A particle in a polyiamond of 44 triangles

·· ·· ·· ·· ▼A ▲B ·· ▲C ▼D ▲E ▼F ▲G
·· ·· ·· ▼H ▲I ▼J ▲K ▼L ▲M ▼N ▲O ▼P
·· ·· ▼Q ▲R ▼S ▲T ▼U ▲V ▼W ▲X ▼Y ▲Z
▲a ▼b ▲c ▼d ▲e ▼f ▲g ▼h ▲i ▼j ·· ··
▼k ▲l ▼m ▲n ▼o ▲p ▼q ·· ·· ·· ·· ··
·· ▼r ·· ·· ·· ·· ·· ·· ·· ·· ·· ··

These equilateral triangles of side 1 are joined along their common edges. Bound the lowest eigenvalue λ₁ of the continuum −∇² with hard walls. Then enclose the next levels.

Bounds are rounded outwards (lower ones down, upper ones up), and the tabulated levels μ are rounded down. Gaps and ratios come from the printed bounds.

The area is 11√3, so Faber–Krahn gives λ₁ ≥ 0.9535. Along the three lattice directions, chord lengths ℓ are at most (5, 5, 4) in I, J, K, S, T, U, V, f, g and h; (5, 4, 4) in i and q; (5, 5, 3) in L, M, N, R, W, d and e. Each chord costs at least π²/ℓ², |∇ψ|² is 2/3 of the three squared derivatives' sum, and no triangle, listed or not, has a smaller Σ1/ℓ² than the first, so λ₁ ≥ (2π²/3)(1/25 + 1/25 + 1/16) ≥ 0.9376.

Crouzeix–Raviart functions are linear on each triangle and match only at edge midpoints. Their lowest level μ obeys μu = 16u − 4s, where s sums u over the other edges of an edge's two triangles. By Collatz–Wielandt, the largest s/u for any positive u on the 54 inner edges bounds μ from below:

edge | u | s | s/u ≤
AB | 10 | 36 | 3.600
BJ | 36 | 10 + 54 + 69 = 133 | 3.695
CD | 18 | 44 + 21 = 65 | 3.612
CL | 44 | 18 + 74 + 70 = 162 | 3.682
DE | 21 | 18 + 19 + 40 = 77 | 3.667
EF | 19 | 21 + 40 + 8 = 69 | 3.632
EN | 40 | 21 + 19 + 63 + 44 = 147 | 3.675
FG | 8 | 19 + 9 = 28 | 3.500
GP | 9 | 8 + 24 = 32 | 3.556
HI | 32 | 54 + 63 = 117 | 3.657
IJ | 54 | 36 + 32 + 63 + 69 = 200 | 3.704
IS | 63 | 32 + 54 + 63 + 84 = 233 | 3.699
JK | 69 | 36 + 54 + 74 + 91 = 255 | 3.696
KL | 74 | 44 + 69 + 91 + 70 = 274 | 3.703
KU | 91 | 69 + 74 + 97 + 95 = 335 | 3.682
LM | 70 | 44 + 74 + 63 + 77 = 258 | 3.686
MN | 63 | 40 + 70 + 77 + 44 = 231 | 3.667
MW | 77 | 70 + 63 + 85 + 65 = 283 | 3.676
NO | 44 | 40 + 63 + 24 + 36 = 163 | 3.705
OP | 24 | 9 + 44 + 36 = 89 | 3.709
OY | 36 | 44 + 24 + 43 + 22 = 133 | 3.695
QR | 32 | 63 + 54 = 117 | 3.657
RS | 63 | 63 + 32 + 54 + 84 = 233 | 3.699
Rd | 54 | 32 + 63 + 45 + 60 = 200 | 3.704
ST | 84 | 63 + 63 + 97 + 88 = 311 | 3.703
TU | 97 | 91 + 84 + 88 + 95 = 358 | 3.691
Tf | 88 | 84 + 97 + 73 + 72 = 326 | 3.705
UV | 95 | 91 + 97 + 85 + 78 = 351 | 3.695
VW | 85 | 77 + 95 + 78 + 65 = 315 | 3.706
Vh | 78 | 95 + 85 + 64 + 45 = 289 | 3.706
WX | 65 | 77 + 85 + 43 + 36 = 241 | 3.708
XY | 43 | 36 + 65 + 36 + 22 = 159 | 3.698
Xj | 36 | 65 + 43 + 22 = 130 | 3.612
YZ | 22 | 36 + 43 = 79 | 3.591
ab | 8 | 5 + 23 = 28 | 3.500
ak | 5 | 8 + 9 = 17 | 3.400
bc | 23 | 8 + 45 + 29 = 82 | 3.566
cd | 45 | 54 + 23 + 29 + 60 = 166 | 3.689
cm | 29 | 23 + 45 + 18 + 20 = 106 | 3.656
de | 60 | 54 + 45 + 73 + 50 = 222 | 3.700
ef | 73 | 88 + 60 + 50 + 72 = 270 | 3.699
eo | 50 | 60 + 73 + 26 + 26 = 185 | 3.700
fg | 72 | 88 + 73 + 64 + 42 = 267 | 3.709
gh | 64 | 78 + 72 + 42 + 45 = 237 | 3.704
gq | 42 | 72 + 64 + 19 = 155 | 3.691
hi | 45 | 78 + 64 + 22 = 164 | 3.645
ij | 22 | 36 + 45 = 81 | 3.682
kl | 9 | 5 + 18 + 8 = 31 | 3.445
lm | 18 | 29 + 9 + 8 + 20 = 66 | 3.667
lr | 8 | 9 + 18 = 27 | 3.375
mn | 20 | 29 + 18 + 26 = 73 | 3.650
no | 26 | 50 + 20 + 26 = 96 | 3.693
op | 26 | 50 + 26 + 19 = 95 | 3.654
pq | 19 | 42 + 26 = 68 | 3.579

So μ ≥ 16 − 4×89/24 = 7/6, from OP and fg. Liu's bound 1/λ₁ ≤ 1/μ + (0.1893h)² allows for what such functions miss on triangles of side h. With h = 1 it gives λ₁ ≥ 1.119. From above, take a continuous piecewise linear ψ with these values on the lattice with h = 1/2, where dots lie on the wall:

                 ·   ·   ·       ·   ·   ·   ·   ·
                   ·   1   ·   ·   4   5   4   2   ·
             ·   ·   ·   3   ·   7  10   9   6   2   ·
               ·   3   7  10  12  14  13  10   5   ·
         ·   ·   ·   9  15  17  18  17  13   7   ·
           ·   3   9  15  19  20  18  14   8   3   ·
     ·   ·   ·   8  14  18  19  17  13   7   ·   ·   ·
   ·   1   3   6  11  14  15  12   9   5   ·
 ·   1   2   4   7  10  10   8   ·   ·   ·
   ·   1   2   3   5   5   4   ·
     ·   1   ·   ·   ·   ·   ·
       ·   ·
         ·

With Σψ² = 6933 and Σψψ′ = 18791 over neighbouring pairs, λ₁ ≤ 32(20799 − 18791)/(20799 + 18791) ≤ 1.624. On finer meshes, the same two methods give:

h | edges | μ | lower | upper | gap/upper | time
1/2 | 240 | 1.382 | 1.365 | 1.612 | 15% | 10 ms
1/4 | 1008 | 1.442 | 1.437 | 1.530 | 6.1% | 20 ms
1/8 | 4128 | 1.46622 | 1.465 | 1.501 | 2.4% | 60 ms
1/16 | 16704 | 1.4759 | 1.475 | 1.491 | 1.1% | 1.4 s (also bounding λ₂ to λ₉)

The finest mesh also proves λ₂ ≥ ρ = 2.51. For a normalized trial state u of energy Λ < ρ and a field σ with div σ = −Λu, let η² = ∫|σ − ∇u|². Lehmann–Goerisch gives 1/λ₁ ≤ 1/Λ + ρη²/(Λ²(ρ − Λ)).

degree | triangles | η² | lower | upper Λ | gap/upper | time
2 | 176 | 0.027 | 1.437 | 1.502 | 4.3% | 10 ms
4 | 176 | 0.0069 | 1.470 | 1.4872 | 1.2% | 20 ms
2 | 352, graded | 0.00361 | 1.4771 | 1.48599 | 0.60% | 20 ms
4 | 528, graded | 3.3×10⁻⁵ | 1.482776 | 1.482857 | 0.0055% | 70 ms

With λ₆ ≥ 6.42 and five trial states of degree 4, the matrix form of the same bound gives:

level | Liu, h = 1/16 | lower | upper | upper over λ₁'s
2 | 2.510 | 2.51838 | 2.51850 | 1.70
3 | 3.799 | 3.81100 | 3.81122 | 2.57
4 | 4.720 | 4.74474 | 4.74555 | 3.20
5 | 5.266 | 5.27862 | 5.27894 | 3.56